Rydberg blockade on a 12-site patch of the honeycomb lattice, at detuning Δ = 2

12 atoms sit on a triangular grid of spacing 1 (dots are empty):
 1   .   .   .
   2   3   .
 4   .   5   .
   6   7   .
 8   .   9  10
  11  12   .
A radius of 1.3 blockades 13 pairs: 1–2, 2–3, 2–4, 3–5, 4–6, 5–7, 6–7, 6–8, 7–9, 8–11, 9–10, 9–12, 11–12. No such pair may be doubly excited. In units of half the Rabi frequency, H = −Σ σˣᵢ − Δk on the allowed configurations, where k counts excited atoms and Δ = 2. Bound the lowest energy E₀.

Bounds, including those on Hψ/ψ, ⟨k⟩ and the cliques' levels, are rounded outwards (lower ones down, upper ones up). Widths come from the printed bounds.

Keeping the blockade only inside the cliques {1,2}, {3,5}, {4,6}, {7}, {8}, {9,10}, {11,12} enlarges the space, which can only lower the energy. Each clique is then a superatom whose drive grows as √size, with lowest level −(2 + √(4 + 4×2))/2 > −2.733 and −(2 + √(4 + 4×1))/2 > −2.415, so E₀ ≥ −5×2.733 − 2×2.415 = −18.495.

Off-diagonal elements are ≤ 0, so E₀ ≥ min Hψ/ψ for any ψ > 0 (Barta). The N(k) configurations with k excitations leave at most F(k) atoms free to be excited. Take ψ = 1.54ᵏ. Then Hψ/ψ (last column) is lowest for an excited set that leaves the most free:
k | N | such a set | its free atoms | F | −k/1.54 − 2k − 1.54F ≥
0 | 1 | {} | {1…12} | 12 | −18.48
1 | 12 | {1} | {3…12} | 10 | −18.05
2 | 53 | {1,3} | {4,6…12} | 8 | −17.62
3 | 108 | {1,3,4} | {7…12} | 6 | −17.19
4 | 105 | {1,3,4,7} | {8,10,11,12} | 4 | −16.76
5 | 47 | {1,3,4,7,10} | {8,11,12} | 3 | −17.87
6 | 9 | {1,3,4,7,8,10} | {12} | 1 | −17.44
7 | 1 | {1,3,4,7,8,10,12} | {} | 0 | −18.55
So this ψ gives E₀ ≥ −18.55. From above, ψ = 3.4ᵏ weights the rows by N×11.56ᵏ, mostly k = 4 (3.1%), k = 5 (16.0%), k = 6 (35.3%) and k = 7 (45.4%). The unrounded weights give ⟨k⟩ ≥ 6.223, so E₀ ≤ −(2 + 2/3.4)⟨k⟩ ≤ −16.10.

Now let ψ be any function of k. Barta gives E₀ ≥ −17.64 if every ratio r(k) = ψ(k+1)/ψ(k) has F(k)r(k) ≤ 17.64 − 2k − k/r(k−1). Rounding each down:
  r(0) = 17.64/12 → 1.47
  r(1) = (17.64 − 2 − 1/1.47)/10 → 1.495
  r(2) = (17.64 − 4 − 2/1.495)/8 → 1.537
  r(3) = (17.64 − 6 − 3/1.537)/6 → 1.614
  r(4) = (17.64 − 8 − 4/1.614)/4 → 1.79
  r(5) = (17.64 − 10 − 5/1.79)/3 → 1.615
  r(6) = (17.64 − 12 − 6/1.615)/1 → 1.924
and finally 17.64 − 14 − 7/1.924 ≈ 0.0017 ≥ 0. This is a tridiagonal eigenproblem with squared off-diagonals (k+1)F(k) = 12, 20, 24, 24, 20, 18, 7. Rayleigh's upper bound replaces F(k) by its mean (k+1)N(k+1)/N(k), giving 12, 2²×53/12 ≈ 17.7, 3²×108/53 ≈ 18.3, 4²×105/108 ≈ 15.6, 5²×47/105 ≈ 11.2, 6²×9/47 ≈ 6.89, 7²×1/9 ≈ 5.44.

Or each excited atom brings its own factor:
atoms | neighbours | factor | true occupation ≈
1 | 1: {2} | 2.02 | 0.85
10 | 10: {9} | 2.02 | 0.85
3 | 3: {2,5} | 2.02 | 0.85
4 | 4: {2,6} | 2.02 | 0.85
5 | 5: {3,7} | 0.67 | 0.003
8 | 8: {6,11} | 2.02 | 0.85
11 | 11: {8,12} | 0.67 | 0.003
12 | 12: {9,11} | 2.02 | 0.85
2 | 2: {1,3,4} | 0.67 | 0.0001
6 | 6: {4,7,8} | 0.67 | 0.0002
7 | 7: {5,6,9} | 2.02 | 0.84
9 | 9: {7,10,12} | 0.67 | 0.0002
Of the 336 configurations, none is worse than the first of these three:
  none excited, all free: −7×2.02 − 5×0.67 ≥ −17.490
  {1,3,4,7,8,10,12} excited, none free: −14 − 7/2.02 ≥ −17.466
  {2,5,6,9,11} excited, none free: −10 − 5/0.67 ≥ −17.463
So E₀ ≥ −17.490, against −18.55 with one factor.

Barta's and Rayleigh's bounds, each optimized separately, with parameters counted after symmetry and widths relative to the 2.9179 that driving provably gains below −14:
  ψ(k), from the two tridiagonal eigenvalues (7 parameters): [−17.6386, −16.1340], 52%
  a factor per excited atom (12 parameters): [−17.4696, −16.9171], 19%
  × a function of k (18 parameters): [−17.1136, −16.9172], 6.7%
  × a factor per free atom (28 parameters, 0.2 s): [−16.9251, −16.9179], 0.25%
  × pair factors at distance 2 in the blockade graph (40 parameters, 0.2 s): [−16.9221, −16.9179], 0.14%
  eigenvector (all 336 configurations): [−16.9180, −16.9179]

Elsewhere ψ(k) gives [−2.70, −2.57] at Δ = −4, [−8.59, −7.27] at Δ = 0 and [−140.36, −140.27] at Δ = 20. For large Δ the ends approach −7Δ − 7/Δ and −7Δ − 5.44/Δ.